Is there a gap in a qubit chain with the move 001 ↔ 010?

Each site of an infinite chain has the states |0⟩, |1⟩, and H = Σhᵢ, where hᵢ acts on 3 consecutive sites as P₁ + (1/2)P₂, with orthogonal projectors on
P₁: 2|001⟩ − |010⟩
P₂: the span of |011⟩, |100⟩, |101⟩
Bound Δ, the infimum of the positive spectrum over all finite defects and domain walls between zero-energy states.

All bounds are rounded outwards (lower ones down, upper ones up). The percentage width comes from the printed bounds, as does the percentage after “at least”, which is rounded down.

The moves conserve the count N(1). Up to period 3, the repeating patterns on which no term acts are 0 and 1.

Upper bounds. H maps a finite defect in such patterns only to other shapes and positions of it, and any positive level among these is at least Δ (z is the Bloch phase per step, tried at ±1). A search of hundreds of defects for low levels gave these examples:
- …111 00 111… and …111 010 111… form a closed class, which stays in place. On it 10H = [[18,−4], [−4,17]]. Here the lowest level is (35 − √65)/20 ≤ 1.347.
- …000 1 000… only hops, in steps of 1. On it 10H = 15 − 4z − 4z⁻¹. At z = 1 this is 7/10.
- …111 000… cannot move. On it H = 1/2.

On 4 sites, h₁+h₂ splits the strings on which it acts into connected classes:
0001 0010 0100: [[8,−4,0], [−4,10,−4], [0,−4,7]]/10, characteristic polynomial 50x³ − 125x² + 87x − 16, eigenvalues 0.292, 0.752, 1.46
0011 0101 (and 1 more with this spectrum): [[13,−4], [−4,7]]/10, eigenvalues 1/2, 3/2
0110 (and 4 more with this spectrum): 1/2
1011: 1

On 5 sites, h₁+h₂+h₃ has these classes:
00001 00010 00100 01000: [[8,−4,0,0], [−4,10,−4,0], [0,−4,15,−4], [0,0,−4,7]]/10, characteristic polynomial 100x⁴ − 400x³ + 533x² − 277x + 48, eigenvalues 0.373, 0.585, 1.18, 1.86
00011 00101 00110 01001 01010: [[13,−4,0,0,0], [−4,15,0,−4,0], [0,0,13,0,−4], [0,−4,0,15,−4], [0,0,−4,−4,9]]/10, eigenvalues 1/2, 0.916, 1.36, 1.64, …
00111 01011: [[13,−4], [−4,12]]/10, characteristic polynomial 10x² − 25x + 14, eigenvalues (25 − √65)/20, (25 + √65)/20
01100 (and 4 more with this spectrum): 1
01110 (and 5 more with this spectrum): 1/2
10001 10010 10100: [[13,−4,0], [−4,15,−4], [0,−4,12]]/10, characteristic polynomial 100x³ − 400x² + 499x − 194, eigenvalues 0.792, 1.25, 1.96
10011 10101: [[9,−2], [−2,6]]/5, eigenvalues 1, 2
11001 11010: [[13,−4], [−4,7]]/10, eigenvalues 1/2, 3/2

A short certificate, checked exactly, is M = 0.9{h₁,h₂} + 0.1{h₂,h₃} + {h₁,h₃} + ΣᵢΣ_P aᵢ(P) g(P) Pᵢ ≥ 0, where h = Σg(P) P:
projector | g | a₁, a₂, a₃ | g − Σa
P₁ | 1 | 0, 0.2, 0.33 | 0.47
P₂ | 1/2 | 0.01, 0.01, 0.01 | 0.47
The anticommutators have total weight 1 at each distance up to 2, as in H², and farther terms commute and have products ≥ 0. So the translates of M add up to at most H² − 0.47H, and Δ ≥ 0.47.

Lower bounds. Let εₘ be the least nonzero level of m consecutive terms with open ends. Terms more than 2 apart commute, so their products are ≥ 0, and ‖h‖ ≤ 1. Squaring the block and adding its translates, as Knabe did, then gives Δ ≥ (mεₘ − 2²)/(m − 2), which no length below makes positive. More flexibly, a semidefinite program makes Σᵢⱼhᵢhⱼ/(m − |i − j|) − γΣhᵢ/m + Y⊗1 − 1⊗Y ≥ 0 on the block, where Y acts on the excited states of m − 1 terms, within each class of strings that they connect. Over all translates Y cancels and only distant products are missing, so H² ≥ γH and Δ ≥ γ.
m | largest matrix | εₘ ≥ | in the class of | unknowns in Y | γ | seconds
3 | 5 | 0.3734 | 00001 | 18 | 0.499999 | 0.1
4 | 9 | 0.4016 | 000001 | – | not run | 0.02
5 | 14 | 0.4098 | 0000001 | – | not run | 0.05
6 | 28 | 0.4116 | 00000001 | – | not run | 0.08
7 | 48 | 0.4120 | 000000001 | – | not run | 0.1
8 | 90 | 0.4121 | 0000000001 | – | not run | 0.2
9 | 165 | 0.4121 | 00000000001 | – | not run | 0.4

What mattered at m = 3. Each version of that inequality is limited by a worst block state (uncertified), whose products at distance 0, 1, … add up to about the best γ, in units of its energy. With Y = 0 it has 2, 59, 39% of its energy on successive terms, whereas Y forces equal shares.
version | % of its energy in the leading parts of h | products by distance | γ
Y = 0 | P₁: 86, P₂: 14 | 0.928, −0.814, 0.130 | 0.243
full | P₂: 100 | 0.500, ≈0, ≈0 | 0.499999

So 0.499999 ≤ Δ ≤ 1/2, a width of under 0.001% of the upper bound. The level ε₉ ≤ 0.4122, with ≈0, ≈0, ≈0, <1, 1, 2, 10, 53, 34% of its energy on successive terms, lies at least 17% below Δ: the ends put it inside the bulk gap.